Bound states of a waveguide junction with three leads

· · · · ↑ · ·
· · · · A B ·
· · · C D E F
· G · H I J ·
· K L M · · ·
N O · ↓ · · ·
↓ · · · · · ·

The lettered columns are 2, 2, 3, 1, 2, 2 and 1 wide, and the rows, from the top, 3, 1, 1, 1 and 1 high. Each arrow continues its row or column to infinity. With hard walls, bound the eigenvalues λₙ of −∇² below the continuum.

Bounds are rounded outwards (lower ones down, upper ones up). Gaps and binding energies come from the printed numbers.

The leads are 1 and 2 wide, so the continuum's edge is π²/4 = 2.467401. Hersch's method gives each shared border its own number p, and adds p∫ψ² over that border to the energy on one side and −p∫ψ² on the other, which changes nothing in total. Each piece then separates into intervals with these Robin coefficients at their ends (∞ at walls), and λ₁ is at least the lowest piece's level. The table gives each interval's two coefficients and its ground state, with rounded constants and coordinates measured within the piece, and adds up the exact levels, each rounded down.

piece | x ends: ground state | y ends: ground state | level ≥
A | (∞, 0.08): sin(0.833x) | (0.07, 1.25): sin(0.457(3−y) + 0.35) | 0.694 + 0.209 = 0.903
B | (−0.08, ∞): sin(0.731(2−x)) | (0.17, ∞): sin(0.614(3−y)) | 0.534 + 0.376 = 0.910
C | (∞, −1.76): sinh(1.63x) | (0.62, ∞): sin(1.89(1−y)) | −2.657 + 3.564 = 0.907
D | (1.76, 0.02): sin(0.630x + 0.34) | (0.75, −0.07): cos(0.713y − 0.81) | 0.396 + 0.508 = 0.904
E | (−0.02, 3): sin(0.662(2−x) + 0.22) | (0.91, −0.17): cos(0.683y − 0.93) | 0.437 + 0.466 = 0.903
F | (−3, ∞): sinh(2.98(1−x)) | (∞, ∞): sin(πy) | −8.909 + 9.869 = 0.960
G | (∞, ∞): sin(πx/2) | (−1.47, ∞): sinh(1.24(1−y)) | 2.467 − 1.550 = 0.917
H | (∞, −0.73): sin(0.876x) | (2.26, −0.62): sin(0.392y + 0.17) | 0.767 + 0.153 = 0.920
I | (0.73, −0.04): sin(0.461x + 0.56) | (∞, −0.75): sin(0.845y) | 0.212 + 0.713 = 0.925
J | (0.04, ∞): sin(0.810(2−x)) | (∞, −0.91): sin(0.515y) | 0.656 + 0.265 = 0.921
K | (∞, −1.15): sinh(1.12x) | (1.22, 1.47): cos(1.47y − 0.69) | −1.265 + 2.175 = 0.910
L | (1.15, −2.99): cosh(2.99x + 0.41) | (∞, ∞): sin(πy) | −8.941 + 9.869 = 0.928
M | (2.99, ∞): sin(2.45(1−x)) | (2.99, −2.26): sinh(2.25y + 0.98) | 6.023 − 5.076 = 0.947
N | (∞, −1.88): sinh(1.88x) | (1.25, ∞): sin(2.11(1−y)) | −3.527 + 4.436 = 0.909
O | (1.88, ∞): sin(1.27(2−x)) | (∞, −1.22): sinh(0.831y) | 1.620 − 0.690 = 0.930

The leads at A and N, with p = −1.25, have π²/4 − 1.25² ≥ 0.904 and the lead at M, with p = −2.99, has π² − 2.99² ≥ 0.929. So λ₁ ≥ 0.903.

Cutting off a lead 1.5 widths down with a Robin wall of coefficient κ leaves a tail that costs at least its threshold minus κ². So λₙ is at least the smaller of that and the cut region's n-th level, which finite elements bound by Lehmann–Goerisch. The same functions, with tails that decay at the rate κ, give upper bounds. Binding is the edge minus the upper bound.

n | widest lead's κ | lower | upper | binding/edge | gap/binding
1 | 1.234 | 0.942792 | 0.942796 | 61.8% | 0.00026%
2 | 0.7213 | 1.94687 | 1.94689 | 21.1% | 0.0038%

Neumann cuts at the arrows' tails (Robin ones in narrower leads) leave level 3 at or above 2.521, so exactly two levels lie below the edge. The maps give the trial probabilities in percent (uncertified), with the sign of ψ, or ± where both signs matter.

n = 1, with under 1% in the leads:
 ·  ·  ·  · 36 32  ·
 ·  ·  · <1 14 13 <1
 · <1  · <1  3  2  ·
 · <1 <1 <1  ·  ·  ·
<1 <1  ·  ·  ·  ·  ·

n = 2, with 6% in the leads:
  ·   ·   ·   · +34 ±18   ·
  ·   ·   ·  −1 −16 −11  <1
  ·  <1   ·  −1  −8  −5   ·
  ·  <1  <1  <1   ·   ·   ·
 <1  <1   ·   ·   ·   ·   ·